A one-dimensional complex A₂B with contact forces

The real line holds two bosons A of mass 9 and charge −1 and one particle B of mass 2 and charge 4. H = Σpᵢ²/2mᵢ + Σgᵢⱼδ(xᵢ − xⱼ) over three pairs (ħ = 1), with the charges' products g(AA) = 1 and g(AB) = −4. Is A₂B stable, and where is the bottom E of its spectrum?

Decimal bounds, including those on the margin of stability, are rounded outwards (lower ones down, upper ones up). Percentages come from the printed bounds.

A pair of reduced mass μ has the cusp exp(−κ|x|), with κ = −μg: κ(AA) = −1 × 9/2 = −9/2 and κ(AB) = 4 × 18/11 = 72/11. So AB is bound at −½ × 72/11 × 4 = −144/11.

Hall–Post: the internal kinetic energy is the sum of the pairs' relative ones with weights (mᵢ + mⱼ)/20, and each weight divides that pair's energy. Dropping the AA repulsion leaves E ≥ −2 × (144/11)/(11/20) = −5760/121 ≥ −47.6034.

Barta: E is at least the least Hψ/ψ of any positive ψ. The product ψ of the three cusps cancels every δ, and decays in each gap at the rate a = Σκ of the pairs spanning it. With vᵢ = −∂ᵢ ln ψ/mᵢ, the two orderings up to reflection have
ordering | a | v | Hψ/ψ = −Σ½mv² | probability
AAB | 45/22, 144/11 | −5/22, −27/22, 72/11 | −225/968 − 6561/968 − 5184/121 = −24129/484 | 5/21
ABA | 45/22, 45/22 | −5/22, 0, 5/22 | −225/968 − 225/968 = −225/484 | 16/21
The least value, in AAB, proves E ≥ −24129/484 ≥ −49.8534. The probabilities go as 1/Πa, halved for ABA with no separate mirror image, and averaging gives E ≤ −3765/308 ≤ −12.2240.

The v need not be a gradient. Squaring ∂ᵢ + mᵢvᵢ proves E ≥ −max Σ½mv² whenever the separation speeds of two neighbours, before and after their exchange, add up to at least −2g: −2 for AA and 8 for AB. The optimum rounds to this, with v reversed and negated in mirror images.
ordering | v | Σ½mv²
AAB | −0.06, −1.06, 5.09 | 30.9805
ABA | −1.85, 0, 1.85 | 30.8025
In AAB, for instance, AA has 2 × (−1) = −2 and AB has 6.15 + 1.85 = 8 with ABA. Hence E ≥ −30.9805.

For an upper bound, let the rate in a gap depend freely on the two groups that it separates: a = 8 for A–AB and 11.3 for B–A₂.
ordering | probability | v | Σ½mv² | contacts Σga
AAB | 0.5861 | −8/9, −11/30, 5.65 | 36.08 | 8 − 45.2 = −37.2
ABA | 0.4139 | −8/9, 0, 8/9 | 7.111 | −32 − 32 = −64
The unrounded entries give E ≤ −24.2020, and sums of 3, 8 and 24 such functions, with identical particles told apart and then symmetrized, give −25.3650, −25.7005 and −25.7434 (0.46 s).

Against E ≤ −25.7434, relative gaps are 85% for Hall–Post, 94% for Barta and 20% for the unrounded v, whose bound is −30.9388 (4 ms). Dropping the AA repulsion lowers that to −33.248. Uncertified, the optimum's multipliers (and the trial state) give probability 0.767 (0.633) to AAB and 0.233 (0.367) to ABA, while ⟨δ⟩ is 0.45 (3.91) for AA and 7.79 (6.93) for AB.

Thresholds are −144/11 for A + AB and 0 for B + A₂. So A₂B is stable, by at least 12.6524 and at most 17.8479, against A + AB.